The saturation field of the Hubbard model on the square lattice with diagonal bonds

Spin-½ electrons move on an infinite two-dimensional lattice. The bond vectors, in the lattice basis, are of two types:
  α (sides): (1,0), (0,1), with t = 1
  β (diagonals): (1,1), (1,−1), with t = 0.25
Each site has eight bonds.

  H = −Σ_bonds t T_ij + Σ_sites U d_i,

with T_ij = Σ_σ (c†_iσ c_jσ + h.c.), n_i = n_i↑ + n_i↓ and d_i = n_i↑ n_i↓. Here U = 8. There is n = 1 electron per site. A field adds −ω times the total Sᶻ. What is the least ω = ω_c at which the state with all spins up is a ground state?

Bounds are rounded outwards (lower ones down, upper ones up), and Lanczos's values of Δ up; a tiny safety margin can shift even round values. Percentages come from the printed bounds.

A lower bound on ω_c. The polarized state cannot hop, and is an eigenstate of H with energy 0 per site. If one flipped spin changes H by Δ, a dilute gas of them wins for ω < −Δ. Apply S⁻_i, summed over the cells R with phase exp(ik·R) at k = (π, π). Lanczos's recursion from this state has the diagonal elements 0, 8, 8, 8, 8 and squared couplings 16, 20, 15.2, 1636/95. Two vectors give Δ = 4 − √(16 + 16) ≤ −1.6568, and further ones −1.9999, −2.0691 and −2.0864.
A larger basis has every configuration, up to translation, that H reaches in a few steps from a flip within one site. With 121 of them, the lowest Δ is about 0.000 at k = (0, 0), −0.567 at (0, π/2), −1.142 at (0, π), −0.560 at (π/3, π/3), −1.619 at (2π/3, 2π/3), −1.631 at (π, π/2) and −2.092 at (π, π). At k = (π, π) the proved bounds are:
steps | configurations | ω_c is at least
1 | 9 | 1.9247
2 | 25 | 2.0729
3 | 49 | 2.0894
4 | 81 | 2.0914
6 | 169 | 2.0917
Going on to 625 configurations adds nothing at this precision.
The flip can also fall apart. A hole at k = (π, π) changes H by at most −3.0000, and a distant down electron at k = (0, 0) by at most 3.0000, which together prove nothing.

An upper bound. Spread the terms of one cell of H − ωSᶻ − μ Σ n_i over equivalent places in a cluster operator h, or in several (I, II, …). The whole is then a positive sum of symmetric copies of these, so if all spins up is lowest in each, it is an exact ground state. The table has the least ω for which this was proved, with each type of term's total shared equally and with the shares optimized. In equal sharing, each of several clusters counts once for every symmetric copy that it has per cell. Sites are named by position, so 10 is the site at (1,0).
row | sites | bonds | equal weights | optimized | excess over 2.0917 | seconds
(a) | 00 01; 01 10 | 1α; 1β | 12.493 | 6.771 | 224% | <0.1
(b) | 00 01 10 | 2α 1β | 4.810 | 4.019 | 92% | 0.1
(c) | 00 01 10 11 | 4α 2β | 3.613 | 3.613 | 73% | 0.1
(d) | 00 01 02 10 11 | 5α 3β | 3.987 | 3.241 | 55% | 0.4
(e) | 00 01 02 10 11 12 | 7α 4β | 3.506 | 3.044 | 46% | 0.8
(f) | 01 02 10 11 12 20 21 | 8α 6β | 3.831 | 2.856 | 37% | 2
(g) | 00 01 02 10 11 12 21 | 8α 6β | 3.958 | 2.835 | 36% | 2

Row (a), with sites numbered from 1 as listed, has bonds α 12 in I and β 12 in II. At ω = 6.78 and μ = 2.537, take
  h on I = −2 T_12 + 6.4(d_1 + d_2)/2 − 1.393(n_1 + n_2)/2 − 5.421(Sᶻ_1 + Sᶻ_2)/2.
  h on II = −0.5 T_12 + 1.6(d_1 + d_2)/2 − 1.144(n_1 + n_2)/2 − 1.359(Sᶻ_1 + Sᶻ_2)/2.
All spins up has −4.1035 and −1.8235. With Sᶻ lower by ½, 1, 3/2, … the lowest levels exceed that by about 0.05, 0.002, 2.76, 5.42 on I; 0.07, 0.002, 0.75, 1.36 on II. So ω_c ≤ 6.78. The table's 6.771 has a separate certificate, not shown, with less rounded coefficients.

Row (b) has bonds α 12 13, β 23. At ω = 4.02 and μ = 3.4, take
  h = −2(T_12 + T_13)/2 − 0.5 T_23 + 5.613 d_1 + 2.387(d_2 + d_3)/2 − 2.844 n_1 − 0.556(n_2 + n_3)/2 − 1.911 Sᶻ_1 − 2.109(Sᶻ_2 + Sᶻ_3)/2.
All spins up has −5.41. The levels exceed that by about 0.31, 0.0003, 0.02, 0.93, 3.16, 4.02. So ω_c ≤ 4.02. The table's 4.019 has a separate certificate.

Row (d) has bonds α 12 14 23 25 45, β 15 24 35. At ω = 3.25 and μ = 3.362, take
  h = −0.636 T_12 − 0.109 T_14 − 0.511 T_23 − 0.636 T_25 − 0.108 T_45 − 0.304 T_15 − 0.091 T_24 − 0.105 T_35 + 1.311 d_1 + 4.901 d_2 + 0.558 d_3 − 0.088 d_4 + 1.318 d_5 − 0.424 n_1 − 2.432 n_2 − 0.246 n_3 + 0.063 n_4 − 0.323 n_5 − 0.608 Sᶻ_1 − 1.445 Sᶻ_2 − 0.412 Sᶻ_3 − 0.179 Sᶻ_4 − 0.606 Sᶻ_5.
All spins up has −4.987. The levels exceed that by about 0.001, 0.002, 0.003, 0.13, 0.23, 0.45, 0.75, 1.11, 2.84, 3.25. So ω_c ≤ 3.25. The table's 3.241 has a separate certificate.

Row (e) has bonds α 12 14 23 25 36 45 56, β 15 24 26 35. At ω = 3.05 and μ = 3.971, take
  h = −1.233(T_12 + T_23 + T_45 + T_56)/4 − 0.131(T_14 + T_36)/2 − 0.636 T_25 − 0.5(T_15 + T_24 + T_26 + T_35)/4 + 1.802(d_1 + d_3 + d_4 + d_6)/4 + 6.198(d_2 + d_5)/2 − 1.043(n_1 + n_3 + n_4 + n_6)/4 − 2.928(n_2 + n_5)/2 − 1.137(Sᶻ_1 + Sᶻ_3 + Sᶻ_4 + Sᶻ_6)/4 − 1.913(Sᶻ_2 + Sᶻ_5)/2.
All spins up has −5.496. The levels exceed that by about 0.01, 0.001, 0.17, 0.17, 0.38, 0.39, 0.61, 0.66, 1.26, 1.42, 2.63, 3.05. So ω_c ≤ 3.05. The table's 3.044 has a separate certificate.

Row (g) is best, and equal weights reach only 3.506. Result: 2.0917 ≤ ω_c ≤ 2.835. So no larger complex can lie more than 0.7433 per flip below the best of the trial states. The upper bound comes from row (g), by a separate certificate that is not shown.